Testing seven moments of two qubits

X, Y, Z are Pauli matrices. Does any state have these means?
  (a) ⟨X₂⟩ = 1, ⟨Z₁⟩ = −0.7, ⟨Z₂⟩ = 0.1, ⟨X₁X₂⟩ = 0.8, ⟨Y₁Y₂⟩ = 0, ⟨Z₁X₂⟩ = −0.6, ⟨Z₁Z₂⟩ = 0.1
  (b) ⟨X₂⟩ = 0.6, ⟨Z₁⟩ = 0, ⟨Z₂⟩ = 0.2, ⟨X₁X₂⟩ = 1, ⟨Y₁Y₂⟩ = −0.8, ⟨Z₁X₂⟩ = −0.1, ⟨Z₁Z₂⟩ = 0.8
  (c) ⟨X₂⟩ = −1, ⟨Z₁⟩ = 0.6, ⟨Z₂⟩ = 0.2, ⟨X₁X₂⟩ = −0.8, ⟨Y₁Y₂⟩ = 0.2, ⟨Z₁X₂⟩ = −0.6, ⟨Z₁Z₂⟩ = 0
  (d) ⟨X₂⟩ = 0.6, ⟨Z₁⟩ = 0.6, ⟨Z₂⟩ = −0.2, ⟨X₁X₂⟩ = −0.2, ⟨Y₁Y₂⟩ = −0.8, ⟨Z₁X₂⟩ = 1, ⟨Z₁Z₂⟩ = 0

(a) For A = x₁ + x₂·X₁X₂ + x₃·iY₁Z₂ + x₄·iX₁Y₂ + x₅·Y₁Y₂ with real x, every state has ⟨A†A⟩ = xᵀMx ≥ 0. Here Mᵢⱼ is the real part of ⟨Oᵢ†Oⱼ⟩, for the operators O in A:
  M₁₁ = 1; M₁₂ = ⟨X₁X₂⟩; M₁₃ = 0; M₁₄ = 0; M₁₅ = ⟨Y₁Y₂⟩
  M₂₂ = 1; M₂₃ = 0; M₂₄ = −⟨Z₂⟩; M₂₅ = −⟨Z₁Z₂⟩
  M₃₃ = 1; M₃₄ = −⟨Z₁X₂⟩; M₃₅ = −⟨X₂⟩
  M₄₄ = 1; M₄₅ = ⟨Z₁⟩
  M₅₅ = 1
With the given numbers, M = [[1, 0.8, 0, 0, 0], [0.8, 1, 0, −0.1, −0.1], [0, 0, 1, 0.6, −1], [0, −0.1, 0.6, 1, −0.7], [0, −0.1, −1, −0.7, 1]]. No principal 2 × 2 minor is negative. Completing squares,
  10xᵀMx = (2/5)(5x₁ + 4x₂)² + (2/5)(5x₃ + 3x₄ − 5x₅)² + (1/90)(18x₂ − 5x₄ − 5x₅)² + (1/49590)(551x₄ − 115x₅)² − (300/551)x₅².

The squared forms are independent, so a negative coefficient makes xᵀMx negative for some x, and no state has these means. For example, A = 1 − X₁X₂ − 3iY₁Z₂ − iX₁Y₂ − 4Y₁Y₂ demands 28 − 2⟨X₁X₂⟩ − 8⟨Y₁Y₂⟩ − 2⟨Z₂⟩ − 8⟨Z₁Z₂⟩ − 6⟨Z₁X₂⟩ − 24⟨X₂⟩ + 8⟨Z₁⟩ ≥ 0, but 28 − 2·0.8 − 2·0.1 − 8·0.1 − 6·(−0.6) − 24 + 8·(−0.7) = −0.6.

(b) With the given numbers, M = [[1, 1, 0, 0, −0.8], [1, 1, 0, −0.2, −0.8], [0, 0, 1, 0.1, −0.6], [0, −0.2, 0.1, 1, 0], [−0.8, −0.8, −0.6, 0, 1]]. Completing squares,
  10xᵀMx = (2/5)(5x₁ + 5x₂ − 4x₅)² + (2/5)(−5x₃ + 3x₅)² + (1/10)(−2x₂ + x₃ + 10x₄)² − (1/10)(−2x₂ + x₃)².

No state has these means: A = 3 − 3X₁X₂ − iX₁Y₂ demands 19 − 18⟨X₁X₂⟩ − 6⟨Z₂⟩ ≥ 0, but 19 − 18 − 6·0.2 = −0.2.

(c) With the given numbers, M = [[1, −0.8, 0, 0, 0.2], [−0.8, 1, 0, −0.2, 0], [0, 0, 1, 0.6, 1], [0, −0.2, 0.6, 1, 0.6], [0.2, 0, 1, 0.6, 1]]. Completing squares,
  5xᵀMx = (1/5)(5x₁ − 4x₂ + x₅)² + (1/5)(5x₃ + 3x₄ + 5x₅)² + (1/80)(−5x₂ + 16x₄)² + (1/9520)(119x₂ + 64x₅)² − (75/119)x₅².

No state has these means: A = 1 + X₁X₂ + 2iY₁Z₂ − 2Y₁Y₂ demands 10 + 2⟨X₁X₂⟩ − 4⟨Y₁Y₂⟩ + 4⟨Z₁Z₂⟩ + 8⟨X₂⟩ ≥ 0, but 10 + 2·(−0.8) − 4·0.2 + 8·(−1) = −0.4.

(d) With the given numbers, M = [[1, −0.2, 0, 0, −0.8], [−0.2, 1, 0, 0.2, 0], [0, 0, 1, −1, −0.6], [0, 0.2, −1, 1, 0.6], [−0.8, 0, −0.6, 0.6, 1]]. Completing squares,
  5xᵀMx = (1/5)(5x₁ − x₂ − 4x₅)² + (1/5)(5x₃ − 5x₄ − 3x₅)² + (1/120)(24x₂ + 5x₄ − 4x₅)² − (1/120)(−5x₄ + 4x₅)².

No state has these means: A = 2 + X₁X₂ − iY₁Z₂ − 2iX₁Y₂ + 2Y₁Y₂ demands 14 + 4⟨X₁X₂⟩ + 8⟨Y₁Y₂⟩ + 4⟨Z₂⟩ − 4⟨Z₁Z₂⟩ − 4⟨Z₁X₂⟩ + 4⟨X₂⟩ − 8⟨Z₁⟩ ≥ 0, but 14 + 4·(−0.2) + 8·(−0.8) + 4·(−0.2) − 4 + 4·0.6 − 8·0.6 = −0.4.